Moment bounds for a tetrahedron of two-orbital ions with 12 electrons

The cluster has eight orbitals and 12 electrons, with model parameters in eV:
- ions A, C and D: orbitals a and b at ε = 0, with a raised by 1; U = 2, J = 0.3
- ion B: orbitals a and b at ε = 0, with a raised by 1; U = 2, J = 0.3
Each atom has Σ εᵢnᵢ + U Σ nᵢ↑nᵢ↓, plus Kanamori's (U − 5J/2)nᵢnⱼ − 2J Sᵢ·Sⱼ + J(c†ᵢ↑c†ᵢ↓cⱼ↓cⱼ↑ + h.c.) for each pair of its orbitals. The hopping −t Σσ (c†ᵢσ cⱼσ + h.c.) has t = 0.2 for A(a)–B(a), B(a)–C(a), C(a)–D(a), A(a)–D(a), A(a)–C(a) and B(a)–D(a); t = 0.05 for A(b)–B(b), B(b)–C(b), C(b)–D(b), A(b)–D(b), A(b)–C(b) and B(b)–D(b).

E(S) is this finite model's lowest energy with total spin S, measured from 22 eV, the rounded minimum without hopping. Do high-degree operators on single atoms or bilinears between atoms give the better lower bound?

Bounds are rounded outwards (lower ones down, upper ones up, after a tiny safety margin that can shift even round values). Gaps and percentages come from the printed numbers, and those marked ≤ are rounded up.

Writing n(s) for n electrons with spin s, the interacting atoms have these lowest energies at and near their fillings:
- A, B, C and D: 2(0) at 1.956; 2(1) at 2.1; 3(1/2) at 5.5; 4(0) at 11

Without hopping, a lowest state has 3(1/2) on A, 3(1/2) on B, 3(1/2) on C and 3(1/2) on D, at 5.5 + 5.5 + 5.5 + 5.5. With it, numerical eigenvectors give E(0) ≤ −0.22210, E(1) ≤ −0.16099 and E(2) ≤ 0.0001. For certified lower bounds we minimize ⟨H⟩ over symmetric moments that make ⟨X†Y⟩ positive semidefinite for X and Y in one list for the whole cluster, in a state annihilated by Σnᵢ − 12, by the total Sᶻ − S and S⁺, and by operators that lead to an impossible sector. The list always has 1, c, c† and the bilinears within each atom.

One route adds the bilinears between atoms, which gives the D, Q and G conditions. The other makes each interacting atom's density matrix positive, and adds the spin-½ parts of its cubic operators c†cc and quintic ones c†c†ccc, with adjoints, in which just one orbital, a hopping one, appears an odd number of times. For example, with A's orbitals numbered in order, the commutator of c₁↑ with that atom's energy is c₁↑ + 2n₁↓c₁↑ + 1.1n₂↑c₁↑ + 1.4n₂↓c₁↑ − 0.3S⁻₂c₁↓ + 0.3c†₁↓c₂↓c₂↑. Spin dressing adds Sᶻc↑ + S⁻c↓, with an ion's spin and another atom's hopping electron.

constraints | moments for each S | seconds | E(0) ≥ | E(1) ≥ | gap/|E(0)|
atomic density matrices | 27, 51 | 0.1 | −0.801 | −0.801 | 261%
those + cubic | 55, 107 | 0.4 | −0.389 | −0.2422 | 75%
those + cubic + quintic | 115, 227 | 0.6 | −0.389 | −0.2422 | 75%
DQG | 55, 116 | 0.3 | −0.22294 | −0.16103 | 0.38%
DQG + atomic density matrices | 58, 121 | 0.7 | −0.22294 | −0.16103 | 0.38%
both routes | 138, 281 | 1.1 | −0.22293 | −0.16103 | 0.37%
both + spin dressing | 172, 355 | 1.7 | −0.22292 | −0.16103 | 0.37%

For the singlet, which hopping takes down to −0.222 eV, the atomic route leaves 199 times the gap that DQG does. The trial states put the triplet 61.11 meV above the singlet, and the table proves at least 61.07 meV. These are some uncertified optimal moments for S = 0, each rounded on its own, where a hop is Σσ (c†c + h.c.).

mean of | first row | with cubic | DQG | last row | trial state, symmetrized
electrons in A(a) | 1.000 | 1.000 | 1.000 | 1.000 | 1.000
electrons in A(b) | 2.000 | 2.000 | 2.000 | 2.000 | 2.000
spin squared on A | 0.750 | 0.702 | 0.714 | 0.714 | 0.714
hop A(a)–B(a) | 0.667 | 0.535 | 0.343 | 0.343 | 0.341
hop A(b)–B(b) | 0.000 | 0.00009 | 0.00007 | 0.00008 | 0.000
spin product of A and B | −0.250 | −0.234 | −0.238 | −0.238 | −0.238

Scaling every hopping changes the comparison as follows.

S | factor | E(S) ≤ | with cubic | gap | DQG | gap
0 | 0.25 | −0.015076 | −0.0299 | 98% | −0.015117 | 0.27%
0 | 0.5 | −0.05921 | −0.1137 | 92% | −0.05940 | 0.32%
0 | 2 | −0.7427 | −1.105 | 49% | −0.7458 | 0.42%
0 | 4 | −2.0993 | −2.661 | 27% | −2.1041 | 0.23%
1 | 0.25 | −0.010115 | −0.0161 | 59% | −0.010117 | ≤0.02%
1 | 0.5 | −0.040451 | −0.0653 | 61% | −0.040459 | ≤0.02%
1 | 2 | −0.61147 | −0.722 | 18% | −0.61154 | ≤0.02%
1 | 4 | −1.94992 | −2.0153 | 3.4% | −1.94997 | ≤0.01%